Weighted clusters for the spin-1/2 J–Q model on the Cairo pentagonal lattice with centred pentagons, J = (1, 1, 1, 1, 1), Q = 5

Spins 1/2 sit on the infinite Cairo pentagonal lattice with centred pentagons. Its 2D cell has ten sites (A1, A2, B1 to B4, C1 to C4), and B3(0,−1) is B3 shifted by (0,−1) cells. Each cell's 30 bonds form five symmetry classes:
class 1, J₁ = 1: A1–B1, A1–B2, A1–B3(0,−1), A1–B4, A2–B1(1,1), A2–B2(1,0), A2–B3, A2–B4 (making a connected net)
class 2, J₂ = 1: B1–B4(−1,0), B2–B3 (making dimers)
class 3, J₃ = 1: A1–C1, A1–C2, A1–C3, A1–C4, A2–C1, A2–C2(0,1), A2–C3(1,1), A2–C4(1,0) (spokes, making a connected net)
class 4, J₄ = 1: B1–C3, B2–C4, B3–C2(0,1), B4–C1 (spokes, making dimers)
class 5, J₅ = 1: B1–C2(−1,0), B1–C4, B2–C1, B2–C3(0,1), B3–C1, B3–C3(0,1), B4–C2, B4–C4(1,0) (spokes, making squares)
H = Σ J Sᵢ·Sⱼ − Q Σ R counts each bond once, with Q = 5 and ħ = 1. Each cell has a term R on the rings A1–B1–A2(−1,−1)–C3, A1–B2–A2(−1,0)–C4, A1–B3(0,−1)–A2(0,−1)–C2 and A1–B4–A2–C1. On a ring 1–2–3–4, R = Π₁₂Π₃₄ + Π₁₄Π₂₃, with the singlet projector Πᵢⱼ = 1/4 − Sᵢ·Sⱼ. Bound the ground-state energy per site, e.

Bounds are rounded outwards (lower ones down, upper ones up). Unless stated otherwise, gaps and percentages come from the printed numbers.

Let c₁, c₂, c₃, c₄, c₅ be the means of ⟨S·S⟩ over each class and r that of ⟨R⟩ over the rings. Then e = 0.8 c₁ + 0.2 c₂ + 0.8 c₃ + 0.4 c₄ + 0.8 c₅ − 2r. One bond has S·S = −3/4, 1/4 at total spin 0, 1, with levels −0.75, 0.25. R lies between 0 and 3/2. Term by term, e ≥ −3 × 0.75 − (2/5) × 7.5 = −5.2500.

Any state bounds e from above. These repeat a unit along the given cell vectors, perhaps with commuting or disjoint gates on top, so that interval arithmetic can evaluate them on the infinite lattice.
optimized unit | repeated by | e ≤
ten unentangled spins | (1,0) (0,1) | −1.05 + 10⁻⁶
one 16-site and one 4-site cluster | (1,1) (1,−1) | −1.4202
one 16-site and one 4-site cluster joined by three 4-site and one 2-site gate | (1,1) (1,−1) | −1.5247

For Anderson's cluster bound, spread one cell's total couplings, 8 for c₁, 2 for c₂, 8 for c₃, 4 for c₄, 8 for c₅ and −20 for r, over the matching terms in a cluster, to make an operator W. Averaged over its symmetry copies, ⟨W⟩ = 10e in the ground state, so e ≥ λ/10 for its lowest eigenvalue λ. The weights can be tuned, and other terms added with weights that cancel over equivalent places, since neither changes that average. These are five of 35 clusters tried with tuned weights, each the best trade-off of bound and simplicity in its size range, except III, picked as a weaker contrast:
I, a class-1 bond with six of its ten neighbours: A1, B1, C4, C3, B4(−1,0), B2, B3(0,−1), A2(−1,−1)
II, a class-1 bond with eight of its ten neighbours: A1, B1, C4, C3, B4(−1,0), B2, B3(0,−1), C1, C2, A2(−1,−1)
III, a class-2 bond with its eight neighbours and two further sites: B1, B4(−1,0), C4, C2(−1,0), C3, C1(−1,0), B2, B3(−1,−1), A1, A1(−1,0), A2(−1,0), A2(−1,−1)
IV, a triangle with nine of its ten neighbours and one further site: A1, B1, C3, C4, A2(−1,−1), B4(−1,0), C2(−1,0), B3(0,−1), C2, B2, C1, B4, A2(−1,0)
V, a class-2 bond with its eight neighbours and six further sites: B1, B4(−1,0), C4, C2(−1,0), C3, C1(−1,0), B2, B3(−1,−1), A1, A1(−1,0), A2(−1,0), A2(−1,−1), B2(−1,0), B2(0,−1), B3(−1,0), B3(0,−1)

The table has certified lower bounds on e, with the number of free weights in brackets. The gap is from a row's best bound to the best trial state's energy, relative to 1.2747, that state's depth below the infinite-temperature energy −0.25.
cluster | sites | bonds by class | equal weights | tuned weights | added pair terms | added four-site terms | gap | seconds
I | 8 | 4+1+3+2+3 | −3.6595 | −2.3098 (8) | −2.3003 (12) | −2.2097 (25) | 54% | 0.3
II | 10 | 4+1+5+3+4 | −3.7400 | −2.1092 (12) | −2.0295 (24) | not run | 40% | 0.8
III | 12 | 8+1+8+4+4 | −2.2855 | −2.2533 (4) | −2.2529 (5) | −2.2529 (7) | 57% | 0.8
IV | 13 | 7+1+7+4+7 | −2.8579 | −1.8486 (22) | −1.7894 (50) | not run | 21% | 23
V | 16 | 12+3+8+4+8 | −2.2530 | −2.0390 (7) | −2.0265 (10) | not run | 39% | 32
On IV, tuned weights close 76% of the gap from −2.8579 and added pair terms 4.4%. The 13 sites of IV beat the 16 of V by 0.2371.

Number the sites of V from 1 to 16. Each row's terms share its weight evenly.
for | terms | equal weight | mean in a ground state of that W | tuned weight
c₁ | 1–9, 1–12, 2–10, 2–11 | 8/3 | −0.099 | 0.9
c₁ | 7–9, 7–11, 8–10, 8–12 | 8/3 | −0.457 | −6.1
c₁ | 9–16, 10–13, 11–15, 12–14 | 8/3 | 0.030 | 13.2
c₂ | 1–2 | 2/3 | −0.547 | 1.28
c₂ | 13–15, 14–16 | 4/3 | 0.249 | 0.72
c₃ | 3–9, 3–11, 4–10, 4–12 | 4 | −0.459 | 0.2
c₃ | 5–9, 5–12, 6–10, 6–11 | 4 | −0.123 | 7.8
c₄ | 1–5, 2–6 | 2 | −0.105 | 2.51
c₄ | 3–7, 4–8 | 2 | 0.250 | 1.49
c₅ | 1–3, 1–4, 2–3, 2–4 | 4 | −0.004 | 3.62
c₅ | 5–14, 5–16, 6–13, 6–15 | 4 | −0.453 | 4.38
r | 9–1–12–5, 10–2–11–6 | −10 | 0.385 | −8.14
r | 9–7–11–3, 10–8–12–4 | −10 | 1.338 | −11.86
Equal weights let r be 0.385 on 9–1–12–5 but 1.338 on the equivalent 9–7–11–3. Tuning gives these two terms the weights −4.1 and −5.9, and both means become 0.767 in a mixture of the tuned W's lowest states. For total Sᶻ = 0, 1, 2, 3, 4, W's lowest levels are −20.3911, −20.3677, −20.3134, −20.1511, −19.6334, and no other sector goes below the least of them. With these rounded weights, interval Cholesky factorization proves W ≥ −20.3911, so e ≥ −2.0392. The table's −2.0390 comes from a separate certificate, with the weights tuned to seven decimals.

That optimum still tells apart operators that the lattice makes equivalent. Added terms equalize the sets (a), (b) and (c) in turn.
set | added terms | mean just before its turn | weight
(a) | S·S on 1–7, 1–8, 2–7, 2–8 | −0.006 | −1.97
(a) | S·S on 1–14, 1–16, 2–13, 2–15 | 0.040 | 1.97
(b) | S·S on 1–10, 1–11, 2–9, 2–12 | 0.062 | −3.29
(b) | S·S on 9–14, 10–15, 11–13, 12–16 | 0.107 | 3.29
(c) | S·S on 9–11, 10–12 | 0.054 | −1.68
(c) | S·S on 9–12, 10–11 | 0.076 | 1.68
The 13 earlier weights are now 1.14, −7.18, 14.04, 0.86, 1.14, −1.08, 9.08, 2.74, 1.26, 2.4, 5.6, −7.77, −12.23. With this rounding, W ≥ −20.2659, so e ≥ −2.0266, a gain of 0.0126. With unrounded weights, the three steps bring 31%, 54% and 15% of the gain. The table's −2.0265 comes from a separate certificate, with the weights tuned to seven decimals.

The best lower bound is the table's entry for IV with added pair terms, whose certificate isn't printed. So −1.7894 ≤ e ≤ −1.5247, which is 0.4747 to 0.7394 below the unentangled state's −1.05. Diagonalizing 20 sites with periods (1,1) (1,−1) gives an uncertified −1.6138.
uncertified mean | optimum of cluster IV | best trial state | difference × coefficient in e
c₁ | −0.1965 | −0.2773 | −0.0646
c₂ | −0.4389 | 0.1151 | 0.1108
c₃ | −0.2146 | −0.2888 | −0.0594
c₄ | 0.0866 | 0.2295 | 0.0572
c₅ | −0.0740 | 0.1973 | 0.2170
r | 0.6741 | 0.6723 | 0.0036
The last column adds up to 0.2646, which differs from cluster IV's gap of 0.2647 owing to rounding.

Retuning cluster IV, without added terms, at other values of Q gives these bounds, beside some of its uncertified means:
Q | e ≥ | r
2 | −1.0354 | 0.64
3 | −1.2986 | 0.67
4 | −1.5709 | 0.69
6 | −2.1296 | 0.71
7 | −2.4132 | 0.71
9 | −2.9865 | 0.72
Used as a trial state at another Q, the original ground state has energy e + (−0.4 r)(Q − 5), which can't be below that row's bound. Since e ≤ −1.5247, Q = 9 gives r ≤ (−2.9865 + 1.5247)/(−1.6) ≤ 0.914 and Q = 2 gives r ≥ (−1.0354 + 1.5247)/1.2 ≥ 0.407.